An interlayer exciton above a metal gate

The carriers' planes are d = 0.25 apart, and the nearer is 2 from the gate, so v = 1/√(r² + 0.0625) − 1/√(r² + 18.0625). In excitonic units the relative motion in the continuum plane has H = −½∇² + V, with V = −v. Enclose E, the lowest level with angular momentum m = 0.

Bounds are rounded outwards (lower ones down, upper ones up), and coefficients so as to raise the parabola. Gaps and percentages come from the printed numbers.

Near 0, v ≈ 64/17, and far out v ≈ 9/r³. Since V ≥ −1/r, the Coulomb level with no nodes, n = 1/2, gives E ≥ −1²/(2·0.5²) = −2. V is concave in r², so it lies below the parabola −1.073 + 0.3425r² that touches at r = 1.1. Its frequency is ω = √0.685, so E ≤ −1.073 + ω ≤ −0.245.

The positive function ψ = (r + 0.19)^(0.247) exp(−1.3r) has
  Hψ/ψ = V − 0.845 + 0.9711/(r + 0.19) + 0.0929955/(r + 0.19)².
Interval arithmetic shows that this exceeds −0.848 everywhere, so by Barta's theorem E does too.
Some values, each from the unrounded v:
r | r·v | V | parabola | Hψ/ψ
0.03 | 0.112 | −3.74 | −1.07 | 1.75
0.09 | 0.318 | −3.53 | −1.07 | 0.281
0.2 | 0.578 | −2.89 | −1.06 | −0.632
0.5 | 0.778 | −1.56 | −0.987 | −0.797
0.7 | 0.779 | −1.11 | −0.905 | −0.750
0.9 | 0.756 | −0.840 | −0.796 | −0.716
1 | 0.741 | −0.741 | −0.731 | −0.704
2 | 0.566 | −0.283 | 0.297 | −0.665
5 | 0.237 | −0.0474 | 7.49 | −0.702

Temple's E ≥ ⟨H⟩ − variance/(ρ − ⟨H⟩) needs a floor ρ under all but one level of m = 0. Counting nodes in a staircase below V gives ρ = −0.017. The trial φ = (1 + 1.9r)exp(−1.9r) has Hφ = (3.61 − 3.4295r)exp(−1.9r) + Vφ, so ⟨H⟩ ≈ 0.6017 − 1.2871 = −0.6854, the first term being kinetic, with variance 0.0119. Subtracting 0.0119/0.668 gives E ≥ −0.704.

Lehmann's and Ritz's bounds from (1 + αr)exp(−αr), with a geometric sequence of α chosen afresh in each row. The moments (uncertified) are Ritz's, and the variance is that of the mixture with the highest Temple bound. Gaps are relative to the binding at the best upper bound.
functions | first α | ratio | ⟨r⟩ | ⟨v⟩ | variance | lower | upper | gap/binding | seconds, given the α
1 | 1.9 | – | 0.819 | 1.29 | 0.012 | −0.704 | −0.685 | 0.027 | 0.02
2 | 1.4 | 1.5 | 0.901 | 1.20 | 0.0042 | −0.6982 | −0.6930 | 0.0075 | 0.02
3 | 1.4 | 2 | 0.924 | 1.20 | 0.0012 | −0.6948 | −0.6932 | 0.0023 | 0.09
5 | 0.9 | 2 | 0.911 | 1.20 | 5.9e-4 | −0.69381 | −0.69353 | 4.0e-4 | 0.03
8 | 1 | 1.5 | 0.911 | 1.20 | 1.1e-7 | −0.69369625 | −0.69369611 | 2.0e-7 | 0.04

So −0.69369625 ≤ E ≤ −0.69369611. Half of the variance comes from r < 1.6 with one function, and from r < 2.2 with 8. Relative to the binding energy, the earlier lower bounds fall short of the best upper one by 188% (Coulomb) and 22% (Barta).

Varying d:
d | parabola | lower | upper
0.0875 | −0.256 | −1.10060 | −1.10053
0.175 | −0.252 | −0.83387 | −0.83385
0.25 | −0.245 | −0.69370 | −0.69369
0.35 | −0.231 | −0.56662 | −0.56661
0.7 | −0.179 | −0.33873 | −0.33872